Anisotropic Rabi model with a Kerr term: bounds on ⟨σz⟩

A doublet (σz = ±1, σ₊ = σ₋† = |↑⟩⟨↓|) couples to an untruncated oscillator a. In units of a's quantum,
H = a†a + 2.5σz + 0.05a†²a² + 0.6(aσ₊ + a†σ₋) + 0.8(a†σ₊ + aσ₋).
Enclose ⟨σz⟩ in the lowest of the states that H connects to |0,↓⟩ (no quanta).

Bounds are rounded outwards (lower ones down, upper ones up), and pivots are rounded down. Widths come from the printed numbers.

aσ₊ annihilates |0,↓⟩, and a†σ₊ and a†σ₋ alternately generate |0,↓⟩, |1,↑⟩, |2,↓⟩, |3,↑⟩, |4,↓⟩, …. In this chain d(n) = ⟨n|H|n⟩ and β(n) = ⟨n−1|H|n⟩², counting sites from 0.
|2j,↓⟩: d(2j) = 2j − 2.5 + 0.05(2j)(2j−1) = 0.2j² + 1.9j − 2.5, β(2j) = 0.36(2j).
|2j+1,↑⟩: d(2j+1) = (2j+1) + 2.5 + 0.05(2j+1)(2j) = 0.2j² + 2.1j + 3.5, β(2j+1) = 0.64(2j+1).
Thus d = −2.5, 3.5, −0.4, 5.8, 2.1, 8.5, 5, 11.6, … and β = 0, 0.64, 0.72, 1.92, 1.44, 3.2, 2.16, 4.48, ….

The lowest state is a trial state for H + εσz, whose lowest level therefore obeys E(ε) ≤ E(0) + ε⟨σz⟩. So E(0) is needed from above, and E(±ε) from below. The state ψ = (100, −14, 6, −1) has Σψ² = 10233 and Σdψ² = −25000 + 686 − 14.4 + 5.8 = −24322.6, and the links subtract 2(1400√0.64 + 84√0.72 + 6√1.92) ≥ 2399.1, so ⟨H⟩ ≤ (−24322.6 − 2399.1)/10233 ≤ −2.6113. Its own value of σz, (−10000 + 196 − 36 + 1)/10233 ≈ −0.961, is no bound.

For ε = 0.05, d(2j) = 0.2j² + 1.9j − 2.55 and d(2j+1) = 0.2j² + 2.1j + 3.55. For any weight q > 0, a link can lower the energy by at most qψ(n)² + (β/q)ψ(n−1)², by a completed square. So H ≥ diag R, with R(n) = d(n) − q(n) − β(n+1)/q(n+1) and q(0) = 0. The weights q(2j) = 0.9(2j) and q(2j+1) = 1.6(2j+1) give
R(2j) = 0.2j² + 1.9j − 2.55 − 0.9(2j) − 0.4 = 0.2j² + 0.1j − 2.95,
R(2j+1) = 0.2j² + 2.1j + 3.55 − 1.6(2j+1) − 0.4 = 0.2j² − 1.1j + 1.55.
Beyond site 3, R(n) ≥ R(4) = −1.95 ≥ x = −2.6597, so there the pivots of H − x, eliminated inwards by p(n) = d(n) − x − β(n+1)/p(n+1), are at least q(n). From q(4) = 3.6, rounding down:
p(3): 8.5097 − 1.44/3.6 → 8.1097
p(2): 2.2097 − 1.92/8.1097 → 1.9729
p(1): 6.2097 − 0.72/1.9729 → 5.8447
p(0): 0.1097 − 0.64/5.8447 → 0.0001
All are positive, so E(0.05) ≥ −2.6597.

For ε = −0.05, d(2j) = 0.2j² + 1.9j − 2.45 and d(2j+1) = 0.2j² + 2.1j + 3.45. The same q gives R(2j) = 0.2j² + 0.1j − 2.85 and R(2j+1) = 0.2j² − 1.1j + 1.45. Beyond site 3, R(n) ≥ R(4) = −1.85 ≥ x = −2.5635, and from q(4) = 3.6:
p(3): 8.3135 − 1.44/3.6 → 7.9135
p(2): 2.2135 − 1.92/7.9135 → 1.9708
p(1): 6.0135 − 0.72/1.9708 → 5.6481
p(0): 0.1135 − 0.64/5.6481 → 0.0001
So E(−0.05) ≥ −2.5635.

Hence ⟨σz⟩ ≥ (−2.6597 + 2.6113)/0.05 = −0.968 and ⟨σz⟩ ≤ (−2.6113 + 2.5635)/0.05 = −0.956. With more digits in the energies:
last site kept | ε | lower | upper | width/range of σz
1 | ±0.1 | −1.04 | −0.88 | 0.080
1 | ±0.01 | −1.69 | −0.24 | 0.73
1 | ±0.001 | −8.2 | 6.3 | 7.3
3 | ±0.1 | −0.9636 | −0.9601 | 0.0018
3 | ±0.01 | −0.9661 | −0.9577 | 0.0042
3 | ±0.001 | −1.002 | −0.922 | 0.040
7 | ±0.1 | −0.9632 | −0.9605 | 0.0014
7 | ±0.01 | −0.96204 | −0.96177 | 1.4e-4
7 | ±0.001 | −0.961921 | −0.961894 | 1.4e-5

The curvature −E″(0) ≈ 0.026 adds about 0.026|ε| to the width at small ε, while errors in the energies are divided by |ε|. From the row with last site 7 and ε = ±0.001, −0.961921 ≤ ⟨σz⟩ ≤ −0.961894.